The lowest D level of three bosons on a centre of charge 18: Temple's bound with correlated Gaussians

Three identical spinless bosons of unit mass and charge −1 move around a fixed charge Z = 18. In the continuum and in atomic units, H = Σᵢ(pᵢ²/2 − 18/rᵢ) + Σᵢ<ⱼ 1/rᵢⱼ. The sector D has L = 2 and even parity, with multiplets at E₁ ≤ E₂ ≤ …. Enclose E₁.

Bounds and ranges are rounded outwards (lower ends down, upper ends up), with c, η and U − E₁ rounded up, and ρ − U and ρ − E₁ down. The tables' gaps and shares come from the printed numbers.

Without repulsion D begins with 1s²3d at −342; 1s²4d at −334.125. With hydrogenic orbitals of charge ζ, the repulsion in 1s²3d D is, in Slater integrals, F⁰(1s,1s) + 2F⁰(1s,3d) + 2G²(1s,3d)/5 = (5/8 + 1819/8192 + 81/163840)ζ ≤ 0.8476ζ. So E₁ ≤ (19/18)(ζ² − 36ζ) + 0.8476ζ, or −326.913 at ζ = 17.60. Temple's inequality needs a proved ρ ≤ E₂ above the trial energy U, and −334.125 falls 7.2 short of this one. Bazley's inequality 1/r₁₂ ≥ P(P r₁₂ P)⁻¹P gives solvable Hamiltonians below H, where P projects on pairs from a set of hydrogenic and compact Slater-type orbitals. All omitted orbitals of each l are lowered to the first of them (marked ≥) and feel no repulsion, so the lowest state that uses one is infinitely degenerate, and caps every bound.
orbitals | states | cap (core + omitted orbitals) | E₁ ≥ | E₂ ≥
no repulsion | – | – | −342 | −334.125
1s, 3d–4d | 13 | S + ≥5d at −322.26 | −330.26 | −324.05
1s, 3d–5d + 5 compact | 151 | S + ≥6d at −317.80 | −327.73 | −321.49
1s, 3d–5d + 25 compact | 4003 | S + ≥6d at −317.56 | −327.35 | −321.15
1s, 3d–8d + 25 compact | 5979 | S + ≥9d at −315.06 | −327.33 | −321.11
We take ρ = −321.11.

Let ψ be a normalized sum of Gaussians exp(−Σ aᵢⱼ rᵢ·rⱼ) times (uₓ + iu_y)(vₓ + iv_y), with u and v linear in the rᵢ, projected on D. Put U = ⟨H⟩, R = (H − U)ψ and σ = ‖R‖. No spectrum lies between E₁ and ρ, so ⟨(H − E₁)(H − ρ)⟩ ≥ 0, which is Temple's E₁ ≥ U − σ²/(ρ − U). Gaussians lack cusps, so it can pay to discount R at high momenta. Inserting a weight 1/(H + c) > 0 replaces σ² by (ρ + c)⟨R,(H + c)⁻¹R⟩. Split H into kinetic and potential energy, T + V. In this sector H ≥ −327.33, so a dilation gives 0.88T + V ≥ −327.33/0.88. Hence H + c ≥ 0.12(T + 40) for c = 376.8 ≥ 0.12 × 40 + 327.33/0.88. As (ρ + c)/0.12 ≤ 465, the weighted bound is E₁ ≥ U − 465η/(ρ − U), for any η ≥ ⟨R,(T + 40)⁻¹R⟩. In ball arithmetic, with gaps relative to a binding energy of about 14.2:
Gaussians | U | ρ − U | σ² | Temple | η | weighted | its gap | seconds
1 | −296.00 | not positive | 62700 | no bound | 32.2 | no bound | – | 0.06
5 | −325.64 | 4.53 | 26200 | −6110 | 0.721 | −399.7 | 522% | 0.6
20 | −327.053 | 5.94 | 9500 | −1927 | 0.0679 | −332.37 | 37% | 2.9
60 | −327.1257 | 6.01 | 2120 | −680 | 0.00184 | −327.269 | 1.0% | 7.2
150 | −327.127361 | 6.01 | 544 | −417.7 | 5.59×10⁻⁵ | −327.13169 | 0.030% | 25
350 | −327.127398 | 6.01 | 153 | −352.6 | 1.31×10⁻⁵ | −327.12842 | 0.0072% | 84

To get η, use 1/(T + 40) ≤ 2.61 Σ t·exp(−tT) over t = 0.01, 0.001, …. For three of the bases, here is ⟨R,exp(−tT)R⟩ with its rounded share of the sum. At all smaller t it's replaced by σ².
t | five Gaussians | 60 Gaussians | 350 Gaussians
0.01 | 5.47 (20%) | 0.00593 (8.4%) | 2.23×10⁻⁵ (4.4%)
0.001 | 68.6 (25%) | 0.155 (22%) | 0.00143 (29%)
10⁻⁴ | 670 (24%) | 1.90 (27%) | 0.0192 (38%)
10⁻⁵ | 6550 (24%) | 14.8 (21%) | 0.0893 (18%)
10⁻⁶ | 17500 (6.3%) | 88.0 (13%) | 0.267 (5.3%)
10⁻⁷ | – | 401 (5.7%) | 0.820 (1.6%)
10⁻⁸ | – | – | 2.82 (0.56%)
the rest | 26200 (1.1%) | 2120 (3.3%) | 153 (3.4%)

The last bound loses 465 × 1.31×10⁻⁵/6.01 = 0.00101, where Temple's loses 153/6.01 = 25.5. Down the ladder the residual's effective kinetic energy σ²/η runs 1900, 36000, 140000, 1.2×10⁶, 9.7×10⁶, 1.2×10⁷, against ⟨T⟩ ≈ 327. The earlier U lie 0.97, 2.1, 1.1, 0.92 and 0.66 times their η above the last U, whereas the bound has to allow for an error of 77.4η. The weighted bound first beats the comparison's −327.33 at 60 Gaussians. With ρ = −334.125 there would be no bound. Choosing the share of T and c afresh, the last gap would be 0.013% with ρ = −324.05, 0.0076% with ρ = −321.49, 0.0072% with ρ = −321.15 and 0.0069% if ρ reached −320.90, a separate upper bound on E₂.

Thus −327.12842 ≤ E₁ ≤ −327.127398, with the lower bound from the weighted column at 350 Gaussians. The D continuum starts at the lowest S level of two bosons, which a separate calculation puts in [−312.9073, −312.9071]. So E₁ is bound by 14.2200 to 14.2214. By Eckart, at most (U − E₁)/(ρ − E₁) ≤ 0.00103/6.01 ≤ 1.8×10⁻⁴ of ψ's weight is in other levels. Uncertified, ψ has ⟨rᵢ⟩ = 0.2755, ⟨rᵢⱼ⟩ = 0.4831, ⟨1/rᵢ⟩ = 12.384 and ⟨1/rᵢⱼ⟩ = 4.830, so ⟨V⟩ = −54 × 12.384 + 3 × 4.830 ≈ −654.2.

The same method at other charges:
Z | ρ without repulsion | ρ with Bazley's | Gaussians | U | η | weighted
4 | −16.5 | −13.8044 | 350 | −13.8779475 | 1.38×10⁻⁶ | −13.878333
6 | −37.125 | −32.951 | 350 | −33.2953837 | 2.38×10⁻⁶ | −33.295696
10 | −103.125 | −96.01 | 350 | −97.4621832 | 6.25×10⁻⁶ | −97.462895